Quantum Max Cut on a graph with 9 vertices and 14 edges

On 9 qubits, hᵢⱼ = (1 − SWAPᵢⱼ)/2 projects on a singlet. Bound the top eigenvalue λ of Σ hᵢⱼ over the 14 edges 1–2, 1–4, 2–3, 3–4, 4–5, 4–6, 4–7, 4–8, 4–9, 5–6, 5–9, 6–7, 7–8, 8–9.

Bounds are rounded outwards (lower ones down, upper ones up). Percentages come from the printed bounds, and the share of λ that the matching achieves is rounded down.

Any state's score bounds λ from below. A maximum cut, {1,3,6,8,9} | {2,4,5,7}, misses 4–5, 4–7, 8–9, and scores 11/2 as a product state. Singlets on the matching 2–3, 4–9, 5–6, 7–8 leave 1/4 on the other edges, and score 4 + 10/4 = 6.5.

From above, a star of d edges has Σh ≤ (d+1)/2, so the positive parts of 2⟨h⟩ − 1 form a fractional matching. Its dual, yᵢ + yⱼ ≥ 1 with y = 1 on {2,4} and 1/2 on {5…9} (0 elsewhere), gives λ ≤ (14 + 4.5)/2 = 9.25.

Squares of Hermitian operators are nonnegative, and expand by h² = h and {hᵢⱼ, hᵢₖ} = (hᵢⱼ + hᵢₖ − hⱼₖ)/2. Images are under the 20 symmetries generated by (6 9)(7 8), (5 6 7 8 9) and (1 3).
  (3 − 2(h₁₂ + h₂₃))² = 9 − 6(h₁₂ + h₂₃) − 2h₁₃, weight 17
  (7 − 3(h₁₄ + h₃₄) − (h₄₅ + h₄₆ + h₄₇ + h₄₈ + h₄₉))² ≤ 49 − 21(h₁₄ + h₃₄) − 8(h₄₅ + h₄₆ + h₄₇ + h₄₈ + h₄₉) − 0.5(h₅₆ + h₅₉ + h₆₇ + h₇₈ + h₈₉) (non-edges dropped), weight 5
  (7 − 3h₄₅ − 4(h₅₆ + h₅₉))² = 49 − 21h₄₅ − 26(h₅₆ + h₅₉) − 6(h₄₆ + h₄₉) − 8h₆₉, weight 2, 5 images
The weighted sum is ≥ 0, with constant 17×9 + 5×49 + 5×2×49 = 888. Dropping non-edges, each coefficient of −h should reach 106:
  1–2, 2–3: 17×6 = 102, short by 4 each
  1–4, 3–4: 5×21 = 105, short by 1 each
  4–5, 4–6, 4–7, 4–8, 4–9: 5×8 + 2×21 + 2×2×6 = 106
  5–6, 5–9, 6–7, 7–8, 8–9: 5×0.5 + 2×2×26 = 106.5
Since h ≤ 1, λ ≤ (888 + 10)/106 < 8.4717.

Diagonalization certifies 7.56963 ≤ λ ≤ 7.56964. Measured from the lower end, the stars are 22% off and these squares 12%. At level k of a hierarchy, a semidefinite program finds the best sum of squares of degree-k polynomials in Paulis or swaps:
  Pauli level 1 (9 moments): λ ≤ 10.0521, 33% off
  swap level 1 (49 moments): λ ≤ 7.6739, 1.4% off
  Pauli level 2 (49 moments): λ ≤ 7.6048, 0.46% off
  swap level 1 plus products of two edges (91 moments, 0.1 s): λ ≤ 7.56964, <0.001% off

Uncertified ⟨h⟩ at swap level 1 (in brackets, one of several top eigenstates, symmetrized), for one edge of each symmetry class: 0.75 (0.74) on 1–2, 0.67 (0.65) on 1–4, 0.32 (0.33) on 4–5, 0.65 (0.62) on 5–6. The relaxation puts 4.114 on the 10 pairs within {5…9}, where a total spin ≥ 1/2 allows (5 − 1)(5 + 3)/8 = 4. That constraint alone gives 7.6388, closing 34% of the gap. Summed before rounding, the relaxation puts 3.260 on 5–6, 5–9, 6–7, 7–8, 8–9, whose top eigenvalue is ≈ 3.118. That constraint alone gives 7.6164, closing 55% of the gap.

Total spin 9/2 scores 0. For each lower total spin S, the top eigenvalue, and its bound from swap level 1 with ⟨hS²⟩ = S(S+1)⟨h⟩ imposed:
  S = 7/2, irrep [8,1], dimension 9 − 1 = 8: x/2 ≈ 4.029, where x³ − 12x² + 34x − 18 = 0; bound 4.029
  S = 5/2, irrep [7,2], dimension 36 − 9 = 27: x/2 ≈ 5.403, where x⁴ − 24x³ + 192x² − 580x + 496 = 0; bound 5.545
  S = 3/2, irrep [6,3], dimension 84 − 36 = 48: 6.726; bound 6.914
  S = 1/2, irrep [5,4], dimension 126 − 84 = 42: 7.570; bound 7.652
Only S = 1/2 has a bound reaching λ.

By the printed squares alone, the matching achieves 6.5/8.4717 ≥ 76.7% of λ.